Which excitation classes a density-matrix bound needs: AgF₄⁻, (10e, 7o)

The model geometry is planar D4h, with these bond lengths in Å: each Ag–F 1.91. H is the Coulomb Hamiltonian of 10 electrons in the 7 natural orbitals of a ¹Ag CASSCF/def2-SVP (core potential on Ag) solution, with 23 inner orbitals (6 ag, 1 b₁g, 1 b₂g, 2 b₃g, 5 b₁u, 5 b₂u, 3 b₃u) kept full. This finite model is defined by its integrals in double precision, and its lower bounds say nothing about the continuum.

Orbitals (D2h labels; main atomic weights; outer means beyond the valence shells):
1 (b₃g), 2 (b₁g), 3 (b₂g): Ag 4d
4 (ag): σ(Ag–F); F 2p 91%
5 (ag): σ(Ag–F); F 2p 57%, Ag 4d 43%
6 (ag): σ*(Ag–F); Ag 4d 53%, F 2p 43%
7 (ag): partly outer Ag s

The determinant Φ with occupations |2222200⟩ lies at −543.4305 hartree. E is H's lowest singlet eigenvalue, in millihartree (mEh) from there, and −E will be called the correlation energy. If operators are sorted by whether each index is filled or empty in Φ, which classes tighten the lower bound?

Energy bounds are rounded outwards (lower ones down, upper ones up). The gaps and percentages that follow come from the printed numbers.

⟨H⟩ is linear in the one- and two-electron density matrices (the moments), so its minimum under conditions that every state obeys is a lower bound, here certified in interval arithmetic. The minimizing moments are called the optimum. With annihilators a, occupations n = a†a and their total N, ⟨B†B⟩ ≥ 0 for any linear combination B of monomials aa (D), a†a† (Q) or a†a (G). For aaa (T1) or a†aa (T2), the three-electron terms cancel in ⟨B†B + BB†⟩ ≥ 0. The moments are spin-invariant, and obey the sum rules ⟨X(N − 10)⟩ = ⟨XS_z⟩ = 0 for X = 1 or a†a.

Full CI (61 ¹Ag functions) gives a state Ψ with the leading weights |2222200⟩ 0.964, |2222020⟩ 0.022, |2221111⟩ 0.0065, |2220220⟩ 0.0029, |2202220⟩ 0.0013, |2022220⟩ 0.0013 and occupations 1.999, 1.997, 1.997, 1.986, 1.949, 0.063, 0.009. Ψ proves E ≤ −35.3413 and is numerically exact, so a lower bound's gap to that is its own slack. DQG gives E ≥ −36.038 in 0.2 s, a gap of 0.6967 mEh, or 2.0% of the correlation energy.

Write o for an annihilator on the filled orbitals 1, 2, 3, 4 and 5, and v for one on the empty 6 and 7. The column Φ has ⟨B†B⟩, or ⟨B†B + BB†⟩, in Φ for a monomial B on distinct spin orbitals. Moments are uncertified. Barring one class of monomials from the B of DQG gives:
class | monomials | Φ | E ≥ without it | factor on the gap
oo (D) | C(10,2) = 45 | 1 | −36.460 | ×1.61
ov (D) | 10×4 = 40 | 0 | −36.049 | ×1.02
vv (D) | C(4,2) = 6 | 0 | −36.460 | ×1.61
o†o† (Q) | C(10,2) = 45 | 0 | −42.19 | ×9.83
o†v† (Q) | 10×4 = 40 | 0 | −36.630 | ×1.85
v†v† (Q) | C(4,2) = 6 | 1 | −39.65 | ×6.18
o†o (G) | 10×10 = 100 | 0 | −36.754 | ×2.03
o†v (G) | 10×4 = 40 | 0 | −52.50 | ×24.6
v†o (G) | 4×10 = 40 | 1 | −52.48 | ×24.6
v†v (G) | 4×4 = 16 | 0 | −36.497 | ×1.66

Without oo, the optimum violates D, for example on orbitals 4 [σ(Ag–F)] and 7 [partly outer Ag s]. Take B₁ = a₄↓a₄↑ and B₂ = a₇↓a₇↑.
rounded mean of | Ψ | optimum
B₁†B₁ = n₄↑n₄↓ | 0.98982 | 0.99026
B₂†B₂ = n₇↑n₇↓ | 0.00110 | 0.00149
B₁†B₂ = a†₄↑a†₄↓a₇↓a₇↑ | −0.02601 | −0.04118
In the last column the cross term's size exceeds the Cauchy–Schwarz limit √(0.99026×0.00149) = 0.03841. For B = B₁ + 20B₂, ⟨B†B⟩ = 0.99026 + 400×0.00149 − 40×0.04118 = −0.06094, against 0.38942 in Ψ.

Without o†o†, the optimum violates Q, for example on orbitals 5 [σ(Ag–F)] and 6 [σ*(Ag–F)]. Take B₁ = a†₆↑a†₆↓ and B₂ = a†₅↑a†₅↓.
rounded mean of | Ψ | optimum
B₁†B₁ = (1−n₆↑)(1−n₆↓) = 1 − n₆↑ − n₆↓ + n₆↑n₆↓ | 0.965 | 0.938
B₂†B₂ = (1−n₅↑)(1−n₅↓) = 1 − n₅↑ − n₅↓ + n₅↑n₅↓ | 0.022 | 0.006
B₁†B₂ = a₆↓a₆↑a†₅↑a†₅↓ = a†₅↑a†₅↓a₆↓a₆↑ | −0.146 | −0.157
For B = B₁ + 4B₂, the last column gives ⟨B†B⟩ = 0.938 + 16×0.006 − 8×0.157 = −0.222, against 0.149 in Ψ.

Without o†v, the optimum violates G, for example on orbitals 4, 5 [σ(Ag–F)], 6 [σ*(Ag–F)] and 7 [partly outer Ag s]. Take B₁ = a†₆↑a₅↑, B₂ = a†₅↓a₆↓ and B₃ = a†₄↑a₇↑.
rounded mean of | Ψ | optimum
B₁†B₁ = n₅↑(1−n₆↑) = n₅↑ − n₅↑n₆↑ | 0.967 | 0.969
B₂†B₂ = (1−n₅↓)n₆↓ = n₆↓ − n₅↓n₆↓ | 0.024 | 0.025
B₃†B₃ = (1−n₄↑)n₇↑ = n₇↑ − n₄↑n₇↑ | 0.003 | 0.015
B₁†B₂ = a†₅↑a₆↑a†₅↓a₆↓ = a†₅↑a†₅↓a₆↓a₆↑ | −0.146 | −0.157
B₁†B₃ = a†₅↑a₆↑a†₄↑a₇↑ = −a†₄↑a†₅↑a₇↑a₆↑ | 0.011 | 0.119
B₂†B₃ = a†₆↓a₅↓a†₄↑a₇↑ = −a†₄↑a†₆↓a₇↑a₅↓ | −0.002 | 0.001
For B = B₁ + 3B₂ − 3B₃, the last column gives ⟨B†B⟩ = 0.969 + 9×0.025 + 9×0.015 − 6×0.157 − 6×0.119 − 18×0.001 = −0.345, against 0.304 in Ψ.

Now add one three-index class to DQG. An eigenvalue is the least value of a condition's mean square over B with coefficients of norm 1, here at the DQG optimum (– if above −10⁻⁵).
class | monomials | Φ | eigenvalue | E ≥ | gap closed
ooo (T1) | C(10,3) = 120 | 1 | – | −36.038 | 0%
oov (T1) | C(10,2)×4 = 180 | 0 | −0.00031 | −36.019 | 2.7%
ovv (T1) | 10×C(4,2) = 60 | 0 | – | −36.038 | 0%
vvv (T1) | C(4,3) = 4 | 1 | – | −36.038 | 0%
o†oo (T2) | 10×C(10,2) = 450 | 0 | −0.00001 | −36.038 | 0%
o†ov (T2) | 10×10×4 = 400 | 0 | −0.00041 | −35.917 | 17%
o†vv (T2) | 10×C(4,2) = 60 | 1 | – | −36.038 | 0%
v†oo (T2) | 4×C(10,2) = 180 | 1 | – | −36.038 | 0%
v†ov (T2) | 4×10×4 = 160 | 0 | −0.00034 | −35.970 | 9.8%
v†vv (T2) | 4×C(4,2) = 24 | 0 | – | −36.038 | 0%

Within o†ov, the DQG optimum violates T2, for example on orbitals 4, 5 [σ(Ag–F)] and 7 [partly outer Ag s]. Take B₁ = a†₄↓a₇↑a₅↑ and B₂ = a†₅↓a₇↑a₄↑ (braces are anticommutators).
rounded mean of | Ψ | DQG
{B₁†, B₁} = (1−n₄↓)n₅↑n₇↑ + n₄↓(1−n₅↑)(1−n₇↑) = n₄↓ − n₄↓n₅↑ − n₄↓n₇↑ + n₅↑n₇↑ | 0.02277 | 0.02356
{B₂†, B₂} = n₄↑(1−n₅↓)n₇↑ + (1−n₄↑)n₅↓(1−n₇↑) | 0.00314 | 0.00247
{B₁†, B₂} = −[n₇↑ + (1−n₇↑)]a†₅↑a†₅↓a₄↓a₄↑ = −a†₅↑a†₅↓a₄↓a₄↑ | −0.00840 | −0.00800
In the last column the cross term's size exceeds the Cauchy–Schwarz limit √(0.02356×0.00247) = 0.00763. For B = B₁ + 3B₂, ⟨B†B + BB†⟩ = 0.02356 + 9×0.00247 − 6×0.00800 = −0.00221, against 0.00063 in Ψ. Alone, this 2×2 block gives E ≥ −36.029, closing 1.3% of the gap.

Two classes in the same B also bring their cross terms. The best six of the 21 pairs within T1 or T2:
pair | their separate shares | E ≥ | gap closed
o†ov with v†ov | 17% and 9.8% | −35.741 | 43%
o†ov with v†oo | 17% and 0% | −35.806 | 33%
o†oo with v†ov | 0% and 9.8% | −35.827 | 30%
o†oo with o†ov | 0% and 17% | −35.828 | 30%
o†vv with v†ov | 0% and 9.8% | −35.849 | 27%
o†ov with v†vv | 17% and 0% | −35.909 | 19%

Across o†ov and v†ov, the DQG optimum violates T2, for example on orbitals 4, 5 [σ(Ag–F)], 6 [σ*(Ag–F)] and 7 [partly outer Ag s]. Take B₁ = a†₄↓a₆↑a₄↑, B₂ = a†₇↓a₇↑a₅↑, B₃ = a†₆↓a₇↑a₄↑ and B₄ = a†₅↓a₇↑a₄↑, with {B₁†, B₂} = 0.
rounded mean of | Ψ | DQG
{B₁†, B₁} = n₄↑(1−n₄↓)n₆↑ + (1−n₄↑)n₄↓(1−n₆↑) = n₄↓ − n₄↑n₄↓ + n₄↑n₆↑ − n₄↓n₆↑ | 0.00404 | 0.00419
{B₂†, B₂} = n₅↑n₇↑(1−n₇↓) + (1−n₅↑)(1−n₇↑)n₇↓ | 0.00408 | 0.00408
{B₃†, B₃} = n₄↑(1−n₆↓)n₇↑ + (1−n₄↑)n₆↓(1−n₇↑) | 0.00328 | 0.00249
{B₄†, B₄} = n₄↑(1−n₅↓)n₇↑ + (1−n₄↑)n₅↓(1−n₇↑) | 0.00314 | 0.00247
{B₁†, B₃} = [n₄↑ + (1−n₄↑)]a†₆↑a†₆↓a₇↑a₄↓ = a†₆↑a†₆↓a₇↑a₄↓ | 0.00001 | −0.00008
{B₁†, B₄} = −[n₄↑ + (1−n₄↑)]a†₅↓a†₆↑a₇↑a₄↓ = −a†₅↓a†₆↑a₇↑a₄↓ | −0.00310 | −0.00287
{B₂†, B₃} = −[n₇↑ + (1−n₇↑)]a†₅↑a†₆↓a₇↓a₄↑ = −a†₅↑a†₆↓a₇↓a₄↑ | −0.00310 | −0.00287
{B₂†, B₄} = −[n₇↑ + (1−n₇↑)]a†₅↑a†₅↓a₇↓a₄↑ = −a†₅↑a†₅↓a₇↓a₄↑ | −0.00024 | −0.00047
{B₃†, B₄} = −[n₄↑n₇↑ − (1−n₄↑)(1−n₇↑)]a†₅↓a₆↓ = (1 − n₄↑ − n₇↑)a†₅↓a₆↓ | −0.00001 | −0.00037
For B = 2B₁ + 2B₂ + 3B₃ + 3B₄, the last column gives ⟨B†B + BB†⟩ = 4×0.00419 + 4×0.00408 + 9×0.00249 + 9×0.00247 − 12×0.00008 − 12×0.00287 − 12×0.00287 − 12×0.00047 − 18×0.00037 = −0.00442, against 0.01292 in Ψ. Alone, this 4×4 block gives E ≥ −36.030, closing 1.1% of the gap.

Across o†ov and v†oo, the DQG optimum violates T2, for example on orbitals 4, 5 [σ(Ag–F)], 6 [σ*(Ag–F)] and 7 [partly outer Ag s]. Take B₁ = a†₇↓a₅↑a₄↑, B₂ = a†₄↓a₆↑a₄↑ and B₃ = a†₅↓a₇↑a₄↑.
rounded mean of | Ψ | DQG
{B₁†, B₁} = n₄↑n₅↑(1−n₇↓) + (1−n₄↑)(1−n₅↑)n₇↓ = n₇↓ + n₄↑n₅↑ − n₄↑n₇↓ − n₅↑n₇↓ | 0.96731 | 0.96708
{B₂†, B₂} = n₄↑(1−n₄↓)n₆↑ + (1−n₄↑)n₄↓(1−n₆↑) | 0.00404 | 0.00419
{B₃†, B₃} = n₄↑(1−n₅↓)n₇↑ + (1−n₄↑)n₅↓(1−n₇↑) | 0.00314 | 0.00247
{B₁†, B₂} = [n₄↑ + (1−n₄↑)]a†₄↓a†₅↑a₇↓a₆↑ = a†₄↓a†₅↑a₇↓a₆↑ | −0.04431 | −0.04634
{B₁†, B₃} = −[n₄↑ + (1−n₄↑)]a†₅↑a†₅↓a₇↓a₇↑ = −a†₅↑a†₅↓a₇↓a₇↑ | 0.01562 | 0.01155
{B₂†, B₃} = −[n₄↑ + (1−n₄↑)]a†₅↓a†₆↑a₇↑a₄↓ = −a†₅↓a†₆↑a₇↑a₄↓ | −0.00310 | −0.00287
For B = B₁ + 21B₂ + 19B₃, the last column gives ⟨B†B + BB†⟩ = 0.96708 + 441×0.00419 + 361×0.00247 − 42×0.04634 + 38×0.01155 − 798×0.00287 = −0.09110, against 0.14123 in Ψ. Alone, this 3×3 block gives E ≥ −36.028, closing 1.4% of the gap.

From the best pair, classes are added according to the eigenvalue that they expose at the last optimum.
added | eigenvalue | spin-adapted operators | E ≥ | gap over −E | DQG gap closed | seconds
o†ov, v†ov | −0.00056 | 210 | −35.741 | 1.1% | 43% | 0.5
o†vv | −0.00040 | 235 | −35.601 | 0.73% | 63% | 0.5
o†oo | −0.00027 | 410 | −35.4696 | 0.36% | 82% | 1.1
v†oo | −0.00009 | 480 | −35.4246 | 0.24% | 88% | 1.3
v†vv | −0.00007 | 490 | −35.3472 | 0.017% | 99.2% | 1.2
ooo, oov, ovv, vvv | not calculated | 637 | −35.3472 | 0.017% | 99.2% | 1.5

With 33% of the operators, o†ov and v†ov bring 43% of what all of T1 and T2 bring.